How small can the protactinium atom be?

The protactinium atom has 91 electrons and a fixed nucleus, with H = Σᵢ(−½∇ᵢ² − 91/rᵢ) + W (continuum, nonrelativistic, atomic units), where W sums 1/rᵢⱼ over 4095 pairs. What do bounds on energies prove about ⟨Σrᵢ⟩, ⟨Σrᵢ²⟩ and ⟨Σ1/rᵢ²⟩ in an exact ground state, of energy E?

Bounds are rounded outwards (lower ones down, upper ones up), as are the two percentages that pin ⟨Σ1/rᵢ²⟩. The gap and percentages come from the printed numbers.

The Hartree–Fock determinant [Rn] 5f³ 6d 7s ⁶L° gives E ≤ −25007. So for an observable A and any number t, a lower bound L on H + tA gives, in the ground state, t⟨A⟩ ≥ L − E ≥ L + 25007. Smearing the 91 electrons to Gaussians of width s lowers their repulsion, and their difference from a screening charge (charges q shaped like exp(−r²/a²)) has a positive Coulomb energy. Dropping that square gives Onsager's inequality W ≥ Σᵢu(rᵢ) − D, with u(r) = maxₛ[Σq erf(r/√(a² + s²))/r − 1/(√(2π)s)] and D = ΣΣqq′/√(π(a² + a′²)). That leaves independent electrons, whose lowest levels we add up. At t = 0, (q, a) = (4, 0.024), (15.9, 0.09), (38.6, 0.28), (30.5, 0.95) gives D ≤ 9704.83 (the unrounded sum of self-energies near 266, 1121, 2123, 391 and cross terms near 770, 620, 145, 2355, 573, 1341). At a few radii, with one term for each Gaussian and the smeared electron's self-energy last, adding the terms as rounded:

r | best s | u(r) | screened charge 91 − ru
0.01 | 0.012 | 161 + 197 + 155 + 36 − 33 = 516 | 85.8
0.03 | 0.017 | 113 + 189 + 155 + 36 − 23 = 470 | 76.9
0.1 | 0.036 | 40.0 + 136.0 + 148.1 + 36.1 − 11.1 = 349.1 | 56.1
0.3 | 0.084 | 13.3 + 53.0 + 109.8 + 34.9 − 4.7 = 206.3 | 29.1
1 | 0.30 | 4.00 + 15.90 + 38.58 + 25.75 − 1.33 = 82.90 | 8.1
3 | 1.2 | 1.33 + 5.30 + 12.86 + 10.11 − 0.33 = 29.27 | 3.2
10 | 4.2 | 0.400 + 1.589 + 3.857 + 3.047 − 0.095 = 8.798 | 3.0

Lower bounds on the filled levels of −½∇² − 91/r + u are 1s² −3639.61, 2s² −634.96, 2p⁶ −615.96, 3s² −160.96, 3p⁶ −151.24, 3d¹⁰ −132.68, 4s² −40.92, 4p⁶ −36.37, 4d¹⁰ −27.78, 4f¹⁴ −15.82, 5s² −9.12, 5p⁶ −7.32, 5d¹⁰ −4.14, 6s² −1.56, 6p⁶ −1.12, 5f⁵ −0.59, so E ≥ −15716.75 − 9704.83 ≥ −25422. That gap, 415 or 1.7% of the upper bound's size, gets divided by t, so t can't be small, while a large t distorts the atom.

The virial theorem puts the kinetic energy at T ≤ 25422. Hardy's inequality gives ⟨Σ1/rᵢ²⟩ ≤ 8T ≤ 203376. Filling oscillator shells, 2 × 1.5 + 6 × 2.5 + 12 × 3.5 + 20 × 4.5 + 30 × 5.5 + 21 × 6.5 = 451.5, gives ⟨Σrᵢ²⟩ ≥ 451.5²/2T ≥ 4. Filling hydrogenic ones gives ⟨Σ1/rᵢ⟩ ≤ 2√((2/2 + 8/8 + 18/18 + 32/32 + 31/50)T) ≤ 686, so ⟨Σrᵢ⟩ ≥ 91²/686 ≥ 12.0. Adding tA to the one-electron potential, and refitting the screening, gives, around the best t:

A | t | L | ⟨A⟩
Σ1/rᵢ² | −0.02 | −26388 | ≤ 69050
Σ1/rᵢ² | −0.05 | −28274 | ≤ 65340
Σ1/rᵢ² | −0.1 | −34449 | ≤ 94420
Σ1/rᵢ² | 0.03 | −24242 | ≥ 25500
Σ1/rᵢ² | 0.07 | −22997 | ≥ 28714
Σ1/rᵢ² | 0.15 | −21160 | ≥ 25646
Σrᵢ | 50 | −23541 | ≥ 29.3
Σrᵢ | 100 | −21956 | ≥ 30.5
Σrᵢ | 200 | −19118 | ≥ 29.4
Σrᵢ² | 50 | −24309 | ≥ 13
Σrᵢ² | 100 | −23542 | ≥ 14
Σrᵢ² | 200 | −22311 | ≥ 13

With the term 100r², (q, a) = (2.3, 0.018), (8.9, 0.059), (25, 0.16), (54.9, 0.42) gives D ≤ 12408.46 and, per electron, the lower bounds 1s² −3589.49, 2s² −586.81, 2p⁶ −567.57, 3s² −116.42, 3p⁶ −106.50, 3d¹⁰ −87.27, 4s² 3.01, 4p⁶ 7.58, 4d¹⁰ 16.21, 4f¹⁴ 27.89, 5s² 49.78, 5p⁶ 52.10, 5d¹⁰ 56.21, 5f¹³ 60.84, so H + tA ≥ −11133.32 − 12408.46 ≥ −23542. Hence ⟨Σrᵢ²⟩ ≥ (−23542 + 25007)/100 ≥ 14. Compared with t = 0, this filling has 8 more in 5f, with 2 fewer in 6s and 6 fewer in 6p.

With the term 100r, (q, a) = (2.5, 0.019), (9.4, 0.061), (28, 0.17), (51.2, 0.44) gives D ≤ 12426.80 and, per electron, the lower bounds 1s² −3584.72, 2s² −578.35, 2p⁶ −559.75, 3s² −101.88, 3p⁶ −92.47, 3d¹⁰ −74.45, 4s² 23.79, 4p⁶ 28.23, 4d¹⁰ 36.55, 4f¹⁴ 47.72, 5s² 70.71, 5p⁶ 72.92, 5d¹⁰ 76.89, 5f¹³ 81.59, so H + tA ≥ −9528.67 − 12426.80 ≥ −21956. Hence ⟨Σrᵢ⟩ ≥ (−21956 + 25007)/100 ≥ 30.5.

The term −0.05/r² lowers the effective l of s states to √(¼ − 0.1) − ½ = −0.11. Then (q, a) = (3.6, 0.02), (15.5, 0.083), (38.8, 0.27), (30.9, 0.93) gives D ≤ 9880.04 and, per electron, the lower bounds 1s² −4732.09, 2s² −743.91, 2p⁶ −641.04, 3s² −184.94, 3p⁶ −156.20, 3d¹⁰ −134.20, 4s² −47.25, 4p⁶ −37.58, 4d¹⁰ −28.07, 4f¹⁴ −15.76, 5s² −10.87, 5p⁶ −7.69, 5d¹⁰ −4.27, 6s² −1.92, 6p⁶ −1.24, 5f³ −0.67, 7s² −0.67, so H + tA ≥ −18393.85 − 9880.04 ≥ −28274. Hence ⟨Σ1/rᵢ²⟩ ≤ (−28274 + 25007)/(−0.05) ≤ 65340.

For comparison, per electron in the determinant's (not canonical) orbitals:

subshell | ⟨1/r²⟩ | ⟨r⟩ | ⟨r²⟩
1s | 16393 | 0.0166 | 0.000370
2s | 1858 | 0.0695 | 0.00566
2p | 621 | 0.0587 | 0.00416
3s | 435 | 0.173 | 0.0341
3p | 146 | 0.164 | 0.0312
3d | 85.4 | 0.142 | 0.0236
4s | 118 | 0.370 | 0.154
4p | 39.2 | 0.370 | 0.155
4d | 22.0 | 0.367 | 0.154
4f | 13.4 | 0.355 | 0.147
5s | 29.5 | 0.771 | 0.663
5p | 9.55 | 0.806 | 0.727
5d | 4.65 | 0.907 | 0.932
5f | 1.51 | 1.42 | 2.50
6s | 5.07 | 1.79 | 3.57
6p | 1.48 | 2.02 | 4.61
6d | 0.391 | 3.27 | 12.7
7s | 0.352 | 5.67 | 36.4
sum over all 91 | 43894 | 59.2 | 112

So ⟨Σ1/rᵢ²⟩, of which 1s supplies 75%, is pinned between 65% and 149% of the determinant's value. The bound on ⟨Σrᵢ⟩ reaches 52% (from T alone, 20%), and that on ⟨Σrᵢ²⟩, of which 7s supplies 33%, reaches 13% (from T alone, 3.6%). Neither gets an upper bound, since for t < 0 the energy is unbounded below.